Heat-bath dynamics of the paths of a 3-state Markov chain

A doubly infinite sequence of the letters a, b, c is a stationary Markov chain, whose transition matrix is [[2,3,1], [2,1,3], [2,3,1]]/6. At rate 1 each site is redrawn given all the others. Bound the generator's gap Δ in equilibrium.

All bounds are rounded outwards (lower ones down, upper ones up). The percentage width comes from the printed bounds, as does the percentage after “at least”, which is rounded down.

Minus the generator is H = Σhᵢ, with projectors hᵢ = 1 − (conditional average over site i). In each context, with a dot for that site, the odds of a:b:c are
2:3:1 in a·a c·a
2:1:1 in a·b c·b
2:9:1 in a·c c·c
2:1:3 in b·a
6:1:9 in b·b
2:3:3 in b·c

Path coupling gives Δ ≥ κ if a one-site difference between two copies always heals faster, by κ, than it spreads. The difference heals at rate 1, and spreads at the total variation by which it shifts a neighbour's law. When the site beyond is a, b, c, that is:
difference | left | right | worst total
a/b | 1/4, 5/48, 1/4 | 1/3, 5/16, 3/8 | 5/8
a/c | 1/4, 5/24, 1/4 | 0, 0, 0 | 1/4
b/c | 1/2, 5/16, 1/2 | 1/3, 5/16, 3/8 | 7/8
So κ = 1 − 7/8 = 1/8.

On 2 free sites (in parentheses) between fixed ones, the slowest blocks of H are
a(aa,ab,ac,ba,bb,bc,ca,cb,cc)a (and 3 more with this spectrum): [[16,−6,−2,−6,0,0,−2,0,0], [−4,12,−2,0,−3,0,0,−3,0], [−4,−6,20,0,0,−9,0,0,−1], [−4,0,0,14,−2,−6,−2,0,0], [0,−6,0,−4,19,−6,0,−3,0], [0,0,−2,−4,−2,9,0,0,−1], [−4,0,0,−6,0,0,18,−6,−2], [0,−6,0,0,−3,0,−4,15,−2], [0,0,−2,0,0,−9,−4,−6,21]]/12, characteristic polynomial x(x − 1)²(x − 2)⁴(6x² − 12x + 5), eigenvalues 0, (6 − √6)/6, 1 (×2), (6 + √6)/6, 2 (×4)
a(aa,ab,ac,ba,bb,bc,ca,cb,cc)b (and 1 more with this spectrum): [[56,−12,−12,−24,0,0,−8,0,0], [−24,60,−12,0,−12,0,0,−12,0], [−24,−12,76,0,0,−36,0,0,−4], [−16,0,0,54,−3,−27,−8,0,0], [0,−24,0,−18,81,−27,0,−12,0], [0,0,−8,−18,−3,33,0,0,−4], [−16,0,0,−24,0,0,64,−12,−12], [0,−24,0,0,−12,0,−24,72,−12], [0,0,−8,0,0,−36,−24,−12,80]]/48, characteristic polynomial x(x − 1)²(x − 2)⁴(8x² − 16x + 7), eigenvalues 0, (4 − √2)/4, 1 (×2), (4 + √2)/4, 2 (×4)

A short certificate, checked exactly, is M = {h₁,h₂} + ΣᵢΣ_P aᵢ(P) Pᵢ ≥ 0, where h = ΣP, with one projector P for each context:
context | a₁, a₂ | 1 − Σa
a·a, a·c, c·c | 0.4, 0.34 | 0.26
a·b | 0.5, 0.24 | 0.26
b·a | 0.25, 0.49 | 0.26
b·b | 0.27, 0.47 | 0.26
b·c | 0.32, 0.42 | 0.26
c·a | 0.39, 0.35 | 0.26
c·b | 0.47, 0.27 | 0.26
The anticommutators have total weight 1 at distance 1, as in H², and farther terms commute and have products ≥ 0. So the translates of M add up to at most H² − 0.26H, and Δ ≥ 0.26.

The transfer matrix on a, b, c is [[2,3,1], [2,1,3], [2,3,1]]/6. From (3x + 1)x(x − 1) = 0 its top eigenvalue is 1, with left vector (8, 9, 7) and right (1, 1, 1). So P(aa) = 1/9, P(ab) = 1/6, P(ac) = 1/18, P(ba) = 1/8, P(bb) = 1/16, P(bc) = 3/16, P(ca) = 7/72, P(cb) = 7/48, P(cc) = 7/144.

Upper bounds. A test function Σₓe^(ikx)uₓ gives Δ ≤ f/S, its Dirichlet form over its variance, per site. Below, [w] is 1 where the string w occurs and 0 elsewhere. For u = [b] − [c] at k = π, f sums probability × rate × |change|² over one direction of each move that contributes: (b→a)a 1/8 × 1/3 × 1; (c→a)a 7/72 × 1/3 × 1; a(b→a)b 1/36 × 1/2 × 1; a(b→a)c 1/12 × 1/6 × 1; a(c→a)b 1/36 × 1/2 × 1; a(c→a)c 1/108 × 1/6 × 1; a(c→b)a 1/54 × 1/2 × 4; a(c→b)b 1/36 × 1/4 × 4; a(c→b)c 1/108 × 3/4 × 4; b(b→a)b 1/96 × 3/8 × 1; b(b→a)c 1/32 × 1/4 × 1; b(c→a)b 3/32 × 3/8 × 1; b(c→a)c 1/32 × 1/4 × 1; b(c→b)a 1/16 × 1/6 × 4; b(c→b)b 3/32 × 1/16 × 4; b(c→b)c 1/32 × 3/8 × 4; c(b→a)b 7/288 × 1/2 × 1; c(b→a)c 7/96 × 1/6 × 1; c(c→a)b 7/288 × 1/2 × 1; c(c→a)c 7/864 × 1/6 × 1; c(c→b)a 7/432 × 1/2 × 4; c(c→b)b 7/288 × 1/4 × 4; c(c→b)c 7/864 × 3/4 × 4. S is the Fourier sum of the covariances at all distances. The best few distinct bounds from each length of string, with k the best multiple of π/2 or π/3 for each u:
u | mean | covariance at distance 0, 1, … | k | S | f | Δ ≤
[b] | 3/8 | 15/64, −5/64, 5/192 | π | 15/32 | 815/4608 | 163/432
[c] | 7/24 | 119/576, −7/192, 7/576 | π | 91/288 | 2429/13824 | 347/624
[a] − [b] | −1/24 | 407/576, −23/192, 23/576 | π | 307/288 | 0.598 | 0.561
[b] − [c] | 1/12 | 95/144, −11/48, 11/144 | π | 97/72 | 107/216 | 107/291
[bc] | 3/16 | 39/256, −9/256, 3/256 | π | 33/128 | 89/512 | 89/132
[cb] | 7/48 | 287/2304, −49/2304, 35/2304 | π | 245/1152 | 235/1536 | 141/196
[bcb] | 3/32 | 87/1024, −9/1024, 15/1024 | π | 75/512 | 31/256 | 62/75
[cbc] | 7/96 | 623/9216, −49/9216, 119/9216 | π | 511/4608 | 1013/9216 | 0.992
Optimizing u on 2, 3, 4, 5 sites (6, 18, 54, 162 parameters, 0.2 s) gives Δ ≤ 0.3520, 0.35095, 0.35093, 0.35093 at k = π.

Lower bounds. Let εₘ be the least nonzero level of m consecutive terms with the worst fixed boundary. Terms more than 1 apart commute, so their products are ≥ 0, and ‖h‖ ≤ 1. Squaring the block and adding its translates, as Knabe did, then gives Δ ≥ (mεₘ − 1)/(m − 1). Gosset and Mozgunov's weights j(m + 1 − j) on the terms give (35/32)(ε₅ − 1/7) at m = 5. More flexibly, a semidefinite program makes Σᵢⱼhᵢhⱼ/(m − |i − j|) − γΣhᵢ/m + Y⊗1 − 1⊗Y ≥ 0 on the block, where Y acts on the excited states of m − 1 terms, within each class of strings that they connect. Over all translates Y cancels and only distant products are missing, so H² ≥ γH and Δ ≥ γ.
m | largest matrix | εₘ ≥ | that boundary | Knabe | Gosset–Mozgunov | unknowns in Y | γ | seconds
2 | 9 | 0.5917 | a…a | 0.1834 | 0.1834 | 27 | 0.333 | 0.06
3 | 27 | 0.4855 | a…a | 0.228 | 0.257 | 324 | 0.3485 | 0.2
4 | 81 | 0.4392 | a…a | 0.252 | 0.284 | 3159 | 0.35078 | 11
5 | 243 | 0.4133 | a…a | 0.266 | 0.295 | – | not run | 0.3

What mattered at m = 3. Each version of that inequality is limited by a worst block state (uncertified), whose products at distance 0, 1, … add up to about the best γ, in units of its energy. With Y = 0 it has 26, 50, 24% of its energy on successive terms (averaged over degenerate states), whereas Y forces equal shares.
version | % of its energy in the leading contexts | products by distance | γ
Y = 0 | a·a: 20, b·a: 17, c·a: 16, a·b: 10, the rest: 37 | 1.000, −0.772, 0.003 | 0.230
no products beyond distance 1 | a·a: 14, a·b: 13, b·c: 13, b·a: 13, the rest: 47 | 1.000, −0.661 | 0.339
full | a·a: 14, b·c: 13, b·a: 13, a·b: 12, the rest: 48 | 1.000, −0.653, 0.002 | 0.3485

So 0.35078 ≤ Δ ≤ 0.35093, a width of 0.043% of the upper bound. The level ε₅ exceeds Δ by at least 17%.